Casimir bounds for a Heisenberg magnet on a graph of six sites and six bonds

Site i has spin sᵢ and spin vector Sᵢ (ħ = 1). Enclose the lowest eigenvalue E₀ of
  (a) H = 2S₁·S₂ + 2S₂·S₃ + 2S₂·S₄ + S₄·S₅ + S₄·S₆ + 2S₅·S₆, with all spins 1/2
  (b) H = 2S₁·S₂ + 2S₂·S₃ + S₂·S₄ + S₄·S₅ + S₄·S₆ + 4S₅·S₆, with spin 1/2 on sites 1, 2, 3 and 4; 1 on sites 5 and 6
  (c) H = S₁·S₂ + S₂·S₃ + S₂·S₄ + S₄·S₅ + S₄·S₆ + S₅·S₆, with spin 2 on sites 1 and 3; 1 on sites 2, 4, 5 and 6
  (d) H = 4S₁·S₂ + 4S₂·S₃ + 2S₂·S₄ + S₄·S₅ + S₄·S₆ + S₅·S₆, with all spins 3/2

Bounds are rounded outwards (lower ones down, upper ones up). Percentages come from the rounded numbers as printed.

(a) Giving each term its own lowest eigenvalue, E₀ ≥ −15/2. Larger blocks can do better, and the addition of angular momenta solves some of them.

If the spins of two groups of sites add up to p ≥ q, the scalar product of their spin vectors is at least −q(p + 1). Allowing stars (a site with some of its neighbours), write H as the sum of the left sides in
  2S₂·(S₁ + S₃ + S₄) ≥ −2·(1/2)·(5/2) = −5/2
  S₅·(S₄ + S₆) ≥ −(1/2)·2 = −1
  S₆·(S₄ + S₅) ≥ −1
The shared terms add up: 1 + 1 = 2 for S₅·S₆. So E₀ ≥ −9/2 = −4.5.

Over all pairs of a group with total spin S, Σ Sᵢ·Sⱼ = [S(S+1) − Σ sᵢ(sᵢ+1)]/2. Allowing fully connected groups, write H as the sum of the left sides in
  S₅·S₆ ≥ −(1/2)·(3/2) = −3/4
  2S₂·(S₁ + S₃ + S₄) ≥ −5/2
  S₄·S₅ + S₄·S₆ + S₅·S₆ ≥ (3/4 − 3·(3/4))/2 = −3/4
Here 1 + 1 = 2 for S₅·S₆. So E₀ ≥ −4.

For an upper bound, take the state with
  S₁ + S₃ + S₄ (spin 3/2) and S₂ coupled to spin 1 up, with scalar product −5/4 and ⟨S₁ᶻ⟩ = ⟨S₃ᶻ⟩ = ⟨S₄ᶻ⟩ = 5/12, ⟨S₂ᶻ⟩ = −1/4
  the singlet S₅·S₆ = −3/4
In a group of sites at its largest spin p, Sᵢ acts as sᵢ/p times the group's spin, and an inner bond gives sᵢsⱼ. The moments follow from a rule: if spins p and q are coupled to total spin S with Sᶻ = S, the first has the mean z component [S(S+1) + p(p+1) − q(q+1)]/(2S + 2). A bond between separate factors of the state gives ⟨Sᵢᶻ⟩⟨Sⱼᶻ⟩. This gives ⟨H⟩ = 2·(−5/12) + 2·(−5/12) + 2·(−5/12) + 2·(−3/4) = −4. The bounds meet, so E₀ = −4.

(b) Term by term, E₀ ≥ −55/4.

Allowing stars, write H as the sum of the left sides in
  2S₅·S₆ ≥ −2·1·2 = −4
  S₂·(S₁ + S₃) ≥ −1
  S₂·(S₁ + S₃ + S₄) ≥ −(1/2)·(5/2) = −5/4
  S₅·(S₄ + S₆) ≥ −1·(5/2) = −5/2
  S₆·(S₄ + S₅) ≥ −5/2
Here 2 + 1 + 1 = 4 for S₅·S₆; 1 + 1 = 2 for S₁·S₂, S₂·S₃. So E₀ ≥ −45/4 = −11.25.

Allowing fully connected groups, write H as the sum of the left sides in
  3S₅·S₆ ≥ −3·1·2 = −6
  S₂·(S₁ + S₃) ≥ −1
  S₂·(S₁ + S₃ + S₄) ≥ −5/4
  S₄·S₅ + S₄·S₆ + S₅·S₆ ≥ (3/4 − 3/4 − 2·2)/2 = −2
Here 3 + 1 = 4 for S₅·S₆; 1 + 1 = 2 for S₁·S₂, S₂·S₃. So E₀ ≥ −41/4 = −10.25.

For an upper bound, take the state with
  S₁ + S₃ (spin 1) and S₂ coupled to spin 1/2 up, with scalar product −1 and ⟨S₁ᶻ⟩ = ⟨S₃ᶻ⟩ = 1/3, ⟨S₂ᶻ⟩ = −1/6
  the singlet S₅·S₆ = −2
  S₄ᶻ = 1/2
This gives ⟨H⟩ = 2·(−1/2) + 2·(−1/2) + (−1/6)·(1/2) + 4·(−2) = −121/12 ≤ −10.0833.

Hence −10.25 ≤ E₀ ≤ −10.0833, a gap of 1.7% of the trial energy's depth below the spectrum's mean (at 0). Numerically (uncertified) E₀ ≈ −10.1642, so the lower bound has 51% of the slack.

(c) Term by term, E₀ ≥ −14.

Allowing stars, write H as the sum of the left sides in
  S₂·(S₁ + S₃ + S₄) ≥ −1·6 = −6
  (1/2)S₄·(S₅ + S₆) ≥ −(1/2)·1·3 = −3/2
  (1/2)S₅·(S₄ + S₆) ≥ −3/2
  (1/2)S₆·(S₄ + S₅) ≥ −3/2
Here 1/2 + 1/2 = 1 for S₄·S₅, S₄·S₆, S₅·S₆. So E₀ ≥ −21/2 = −10.5.

Allowing fully connected groups, write H as the sum of the left sides in
  S₂·(S₁ + S₃ + S₄) ≥ −6
  S₄·S₅ + S₄·S₆ + S₅·S₆ ≥ (0 − 3·2)/2 = −3
So E₀ ≥ −9.

For an upper bound, take the state with
  S₁ + S₃ + S₄ (spin 5) and S₂ coupled to spin 4 up, with scalar product −6 and ⟨S₁ᶻ⟩ = ⟨S₃ᶻ⟩ = 48/25, ⟨S₂ᶻ⟩ = −4/5, ⟨S₄ᶻ⟩ = 24/25
  the singlet S₅·S₆ = −2
This gives ⟨H⟩ = −12/5 − 12/5 − 6/5 − 2 = −8.

Hence −9 ≤ E₀ ≤ −8, a gap of 13% of the trial energy's depth below the spectrum's mean (at 0). Numerically E₀ ≈ −8.5597, so the upper bound has 56% of the slack.

(d) Term by term, E₀ ≥ −195/4.

Allowing stars, write H as the sum of the left sides in
  (5/2)S₂·(S₁ + S₃) ≥ −(5/2)·(3/2)·4 = −15
  (3/2)S₂·(S₁ + S₃ + S₄) ≥ −(3/2)·(3/2)·(11/2) = −99/8
  (1/2)S₄·(S₂ + S₅ + S₆) ≥ −(1/2)·(3/2)·(11/2) = −33/8
  (1/2)S₅·(S₄ + S₆) ≥ −(1/2)·(3/2)·4 = −3
  (1/2)S₆·(S₄ + S₅) ≥ −3
Here 5/2 + 3/2 = 4 for S₁·S₂, S₂·S₃; 3/2 + 1/2 = 2 for S₂·S₄; 1/2 + 1/2 = 1 for S₄·S₅, S₄·S₆, S₅·S₆. So E₀ ≥ −75/2 = −37.5.

Allowing fully connected groups, write H as the sum of the left sides in
  2S₂·(S₁ + S₃) ≥ −2·(3/2)·4 = −12
  2S₂·(S₁ + S₃ + S₄) ≥ −2·(3/2)·(11/2) = −33/2
  S₄·S₅ + S₄·S₆ + S₅·S₆ ≥ (3/4 − 3·(15/4))/2 = −21/4
Here 2 + 2 = 4 for S₁·S₂, S₂·S₃. So E₀ ≥ −135/4 = −33.75.

For an upper bound, take the state with
  S₁ + S₃ + S₄ (spin 9/2) and S₂ coupled to spin 3 up, with scalar product −33/4 and ⟨S₁ᶻ⟩ = ⟨S₃ᶻ⟩ = ⟨S₄ᶻ⟩ = 11/8, ⟨S₂ᶻ⟩ = −9/8
  the singlet S₅·S₆ = −15/4
This gives ⟨H⟩ = 4·(−11/4) + 4·(−11/4) + 2·(−11/4) − 15/4 = −125/4 = −31.25.

Hence −33.75 ≤ E₀ ≤ −31.25, a gap of 8.0% of the trial energy's depth below the spectrum's mean (at 0). Numerically E₀ ≈ −32.6941, so the upper bound has 58% of the slack.